Bosons at fillings 2/3, 3/2 and 10 of graphene's N = 1 Landau level, between two metal gates

Spinless bosons on the infinite plane are confined to graphene's N = 1 Landau level, with ν particles per flux quantum. Lengths are in magnetic lengths. Metal planes lie at distance 8 on both sides. The pair potential is v(r) = Σⱼ (−1)ʲ/√(r² + 256j²), summed over all integers j, with transform v̂(k) = 2π tanh(8k)/k. The level's form factor is F = 1 − (1/4)x, with x = k². We bound ε, the least interaction energy per particle less the uniform mean field, in this projected model.

Bounds are rounded outwards: lower ones and their terms down, and upper ones (the trial states' energies) up. Gaps and percentages come from the printed numbers.

The guiding centres Rⱼ have a structure factor s = ⟨|Σⱼ exp(ik·Rⱼ)|²⟩/N ≥ 0, averaged over angles and without the mean density's peak. Write x = k² and [f] = ∫s f exp(−x/2) dx. A particle has on average aₘ = 2ν − 2(−1)ᵐ + [Lₘ] ≥ 0 partners of relative angular momentum m, with Laguerre's Lₘ(x). The statistics make aₘ = 0 for odd m. With U = (1 − (1/4)x)² v̂/(4π), ε = ε₀ + [U]/2, where ε₀ = −½∫U exp(−x/2) dx = −0.3880, rounded down. Since s ≥ 0, any W ≤ U has [W] ≤ [U]. A certificate is a W whose moment the constraints bound from below. Interval arithmetic proves each inequality for all x > 0.

ν = 2/3.
W = −0.0058L₁ − 0.0055L₃ + 0.002L₅ + 0.0014L₆ + 0.0007L₇ = −0.0072 − 0.001x + 0.0392x²/2 − 0.067x³/6 + 0.0555x⁴/24 − 0.0251x⁵/120 + 0.0063x⁶/720 − 0.0007x⁷/5040 ≤ U

x | 0.5 | 1 | 2 | 3.8 | 7 | 11.1 | 18.9
U | 0.5414 | 0.2812 | 0.0884 | 0.0006 | 0.1063 | 0.4728 | 1.596
W | −0.0041 | 0.0023 | 0.0107 | 0.0005 | 0.0679 | 0.4669 | 1.403

So [W] = 0.02 + 0.0144ν + 0.0014a₆, and ε ≥ −0.3880 + 0.0148 = −0.3732.

ν = 3/2.
W = −0.0055L₁ − 0.0054L₃ + 0.0018L₅ + 0.0012L₆ + 0.0005L₇ = −0.0074 + 0.002x + 0.0303x²/2 − 0.0541x³/6 + 0.0445x⁴/24 − 0.0195x⁵/120 + 0.0047x⁶/720 − 0.0005x⁷/5040 ≤ U

x | 0.5 | 1 | 2 | 3.8 | 7 | 11.7 | 19.2
U | 0.5414 | 0.2812 | 0.0884 | 0.0006 | 0.1063 | 0.5417 | 1.648
W | −0.0036 | 0.0024 | 0.0099 | 0.0006 | 0.0632 | 0.5338 | 1.373

So [W] = 0.0196 + 0.0148ν + 0.0012a₆, and ε ≥ −0.3880 + 0.0209 = −0.3671.

ν = 10.
W = −0.0036L₁ − 0.0044L₃ + 0.0009L₅ = −0.0071 + 0.0123x − 0.0042x²/2 − 0.0046x³/6 + 0.0045x⁴/24 − 0.0009x⁵/120 ≤ U

x | 0.5 | 1 | 2 | 3.9 | 7 | 10 | 13.6
U | 0.5414 | 0.2812 | 0.0884 | 0.0002 | 0.1063 | 0.3558 | 0.7809
W | −0.0016 | 0.0025 | 0.0057 | 0.0001 | 0.0373 | 0.2642 | 0.7682

So [W] = 0.0142 + 0.0142ν, and ε ≥ −0.3880 + 0.0781 = −0.3099.

From above, a condensate with one vortex in each cell of area 2π has ε = νΣU(G²) exp(−G²/2), over nonzero reciprocal vectors. The triangular lattice's first shells, of six each, have G² = 4π/√3 times 1, 3 and 4, where U = 0.1229, 2.114 and 3.632. The table sums all shells, unrounded, and its rectangular lattice is the best of 93 shapes tried. Laughlin's 1/p state has aₘ = 0 for m < p, so its energy is at most the largest that the constraints then allow.

State | ν = 2/3 | ν = 3/2 | ν = 10
triangular vortex lattice | 0.014 | 0.030 | 0.199
square vortex lattice | 0.011 | 0.025 | 0.162
rectangular vortex lattice, sides 1 : √2.75 | 0.006 | 0.013 | 0.085
domains of Laughlin's 1/2 and a vortex lattice | 0.188 (lattice at ν = 3/4) | 0.707 (lattice at ν = 7/4) | –

Optimized lower bounds follow, first from the pair constraints up to a given m, and last with one group of them left out.

Constraints | ν = 2/3 | ν = 3/2 | ν = 10 | Time
s ≥ 0 alone | −0.388 | −0.388 | −0.388 | –
m ≤ 1 | −0.388 | −0.388 | −0.388 | 0.02 s
m ≤ 3 | −0.388 | −0.388 | −0.388 | 0.03 s
m ≤ 5 | −0.376 | −0.370 | −0.309 | 0.04 s
m ≤ 7 | −0.373 | −0.367 | −0.301 | 0.05 s
m ≤ 11 | −0.372 | −0.367 | −0.300 | 0.08 s
m ≤ 15 | −0.372 | −0.367 | −0.300 | 0.09 s
m ≤ 19 | −0.372 | −0.367 | −0.300 | 0.1 s
m ≤ 19 without the statistics' zeros | −0.388 | −0.388 | −0.388 | –
m ≤ 19 without aₘ ≥ 0 | −0.376 | −0.370 | −0.307 | –

With gaps relative to |ε₀|:
At ν = 2/3, −0.372 ≤ ε ≤ 0.006 (97%).
At ν = 3/2, −0.367 ≤ ε ≤ 0.013 (98%).
At ν = 10, −0.300 ≤ ε ≤ 0.085 (99.2%).

The first amplitudes at the relaxations' optima are uncertified, and 0 means under 0.0005.

m | 0 | 2 | 4 | 6
pseudopotential Vₘ | 0.621 | 0.292 | 0.170 | 0.124
ν = 2/3: aₘ with pair constraints | 0.37 | 2.52 | 5.95 | 0
in the best trial state | 1.75 | 2.52 | 4.44 | 0.45
ν = 3/2: aₘ with pair constraints | 2.58 | 5.51 | 12.14 | 0
in the best trial state | 3.95 | 5.67 | 10.00 | 1.01
ν = 10: aₘ with pair constraints | 25.02 | 36.88 | 71.86 | 0
in the best trial state | 26.32 | 37.78 | 66.66 | 6.73